12 repelling beads joined by 18 springs

Classical beads a to l move in three dimensions. Each of the springs ab, ac, bc, bd, cd, cl, de, ef, eg, eh, fg, gh, hi, ij, ik, il, jk, kl has the energy r²/2, and each of the 66 pairs of beads adds 1/r, r being their distance. Springs can cross. Enclose the lowest energy E₀.

Bounds are rounded outwards (lower ones down, upper ones up), the best c down, and energies in other dimensions up. Gaps come from the printed bounds.

For any w > 0, 1/r ≥ m(w) − wr²/2 with m = (3/2)w^(1/3), and equality at w = 1/r³. Giving each pair a weight w leaves Σ m(w) plus a quadratic form in the positions, with the matrix Ω = L − L(w), where L is the springs' graph Laplacian and L(w) that of the weights. So Ω ⪰ 0 proves E₀ ≥ Σ m(w).

Equal weights. The degrees are 2, 3, 4, 3, 4, 2, 3, 3, 4, 2, 3, 3, and det(λ − L) = λ(λ − 4)³(λ² − 8λ + 13)(λ³ − 8λ² + 16λ − 6)². Its lowest nonzero root, 0.48586, must cover the eigenvalue 12w of L(w), so w = 0.04048 (rounded down) and E₀ ≥ 33.99.

Paths. There are 18, 18, 21, 9 pairs at graph distances D = 1, 2, 3, 4. Try w = c/D³. By Cauchy–Schwarz a pair's r² is at most D times the sum of r² along a shortest path, so it loads each spring there by c/D², shared equally among such paths. The loads, divided by c, are
cl de hi: 1 + 5/4 + (15/2)/9 + (10/3)/16 = 3.2917
cd eh il: 1 + (5/2)/4 + 5/9 + (7/3)/16 = 2.3264
bd gh kl: 1 + (3/2)/4 + (7/2)/9 + (4/3)/16 = 1.8472
ac ef ij: 1 + (3/2)/4 + (5/2)/9 + (8/3)/16 = 1.8194
bc eg ik: 1 + 1/4 + 2/9 + 1/16 = 1.5347
ab fg jk: 1 + (1/2)/4 + (1/2)/9 + (4/3)/16 = 1.2639
Loads up to 1 keep Ω ⪰ 0, so c ≈ 0.3038. The unrounded c gives m ≈ 1.0084, 0.5042, 0.3361, 0.2521 and E₀ ≥ 36.55. Testing Ω directly allows c = 0.4454, for 41.52.

Free weights. E is convex in the Gram matrix of the beads, so its minimum in 11 dimensions is easy to find, and its unrounded distances give the best w, here rounded down.
pairs | D | r | w | m
ab fg jk | 1 | 1.042 | 0.882 | 1.43851
ac ef ij | 1 | 1.237 | 0.527 | 1.21161
bc eg ik | 1 | 1.075 | 0.804 | 1.39479
bd gh kl | 1 | 1.208 | 0.566 | 1.24079
cd eh il | 1 | 1.328 | 0.427 | 1.12954
cl de hi | 1 | 1.668 | 0.215 | 0.89861
ad fh jl | 2 | 2.131 | 0.103 | 0.70313
al df hj | 2 | 2.741 | 0.0485 | 0.54702
be ck gi | 2 | 2.875 | 0.042 | 0.52140
bl dg hk | 2 | 2.724 | 0.0494 | 0.55039
ce ci ei | 2 | 2.752 | 0.048 | 0.54514
dh dl hl | 2 | 2.415 | 0.071 | 0.62112
ae cj fi | 3 | 3.769 | 0.0186 | 0.39743
ai cf ej | 3 | 3.944 | 0.0162 | 0.37954
ak bf gj | 3 | 3.900 | 0.0168 | 0.38417
bg bk gk | 3 | 3.931 | 0.0164 | 0.38110
bh dk gl | 3 | 3.522 | 0.0228 | 0.42534
bi cg ek | 3 | 3.689 | 0.0199 | 0.40648
ch di el | 3 | 2.976 | 0.0379 | 0.50385
af aj fj | 4 | 4.871 | 0.00865 | 0.30791
ag bj fk | 4 | 4.783 | 0.00913 | 0.31351
ah dj fl | 4 | 4.184 | 0.0136 | 0.35804
Ω has the diagonal 0.348, 0.555, 1.796, 1.375, 1.796, 0.348, 0.555, 1.375, 1.796, 0.348, 0.555, 1.375, and exact elimination finds only the positive pivots 0.348, 0.515, 0.907, 0.481, 0.845, 0.182, 0.371, 0.201, 0.121, 0.04, 0.02. So E₀ ≥ 43.978. Weights of 14 digits (0.01 s) give 44.002790, and with the best of 150 descents in 3D,
44.002790 ≤ E₀ ≤ 44.002791.

Relative to the upper bound, the gap is 23% with equal weights, 17% with paths, 5.6% with the best c and under 0.0001% with free weights. The relaxed optimum spans 2 dimensions (numerically), with Σx² = 26.3, 26.3 along its principal axes. In a ground state the form ½ Σ Ω_ij x_i·x_j of the 14-digit weights can't exceed their gap, 1×10⁻⁶. Past its lowest 3, the eigenvalues of that Ω exceed 0.36, so the squared distances from a plane sum to at most 6×10⁻⁶. In 1D the best found is 55.992.